CF₃ torsion in 4-(trifluoromethyl)pyridine: the A–E splitting

The CF₃ group of 4-(trifluoromethyl)pyridine (SMILES FC(F)(F)c1ccncc1) turns about its C–C bond. In cm⁻¹, on 2π-periodic functions,

H = −0.389 d²/dφ² + V, V = 18(1 − cos 6φ)/2.

V was fitted to MP2/def2-TZVP energies along a relaxed scan, and F = 0.389 comes from the reduced moment of inertia; the rounded numbers define H.

H mixes the waves exp(imφ) only within a class of m modulo 6. Let E_A and E_E be the lowest levels for m ≡ 0 and m ≡ 1, and bound δ = E_E − E_A. All claims are about this model, not about experiment.

Bounds, including derived ones, are rounded outwards (lower ones down, upper ones up). Widths and ratios come from the printed numbers.

With c = cos 6φ, V = 9 − 9c ≥ 0. The positive function exp(bc) has local energy Hψ/ψ = V + 14.004(bc − b²(1 − c²)). At b = 0.43 that is 6.41066 − 2.97828c + 2.58934c², least at c = 0.575, so by Barta's inequality both levels are at least 5.554.

In plane waves the diagonal is 0.389m² + 9, and m is coupled to m ± 6 by −4.5. For E_E keep the 3 waves m = −5, 1, 7, whose diagonal entries are 18.725, 9.389, 28.061. The lowest eigenvector of this block is about (0.345, 0.918, 0.194), and gives E_E ≤ 6.7482.

Since V ≥ 0 and E_E ≤ 6.8, on the omitted waves H − E_E is at least the diagonal matrix 0.389m² − 6.8, which is 40.269 at m = −11 and 58.941 at m = 13, and larger beyond. Eliminating them (a Schur complement) therefore takes at most Σₘ H_am H_mb/(0.389m² − 6.8) from the block, as a matrix in a and b. The corners lose 4.5²/40.269 = 0.50287 at m = −5 and 4.5²/58.941 = 0.34356 at m = 7. With 6.6733 subtracted from its diagonal, the lowered block has the positive pivots 11.55, 0.9623, 0.00028. So E_E ≥ 6.6733.

Keeping more waves of least |m| in each class gives:

waves | E_A | E_E | δ | width/final δ | time
1 | [0.9, 9.0] | [−56, 10] | [−65, 10] | 390 | 3 ms
3 | [6.4857, 6.5401] | [6.6733, 6.7482] | [0.13, 0.27] | 0.73 | 9 ms
5 | [6.49423, 6.49438] | [6.68653, 6.68677] | [0.19215, 0.19254] | 0.0020 | 10 ms
7 | [6.4942452, 6.4942454] | [6.6865542, 6.6865544] | [0.1923088, 0.1923092] | 2.1×10⁻⁶ | 30 ms

Barta's bound misses E_A by 0.94, or 4.9 times δ, and the Schur bound overtakes it with 3 waves. The two levels' brackets separate with 3 waves. For 4-(trifluoromethyl)pyridine the splitting is 5.7652 to 5.7653 GHz, 0.494 of the free rotor's value 0.389 cm⁻¹.

Changing one thing at a time:

change | waves | E_A | δ | lower end/0.1923088
coefficient 18 lowered to 15 | 7 | [5.6932, 5.6933] | [0.2302, 0.2303] | 1.20
coefficient 18 raised to 21 | 7 | [7.2218, 7.2219] | [0.1593, 0.1594] | 0.828

Here H is Mathieu's operator with q = 18/14.004 ≈ 1.28535. The deep-well formula 28.008·√(2/π)·q^(3/4)·exp(−4√q) gives 0.2894, which is 1.50 times the certified 0.1923088.

Gaps and ratios use the printed bounds unless stated. Intermediate decimals and uncertified values are each rounded from full precision. The final splitting is the row with 7 waves.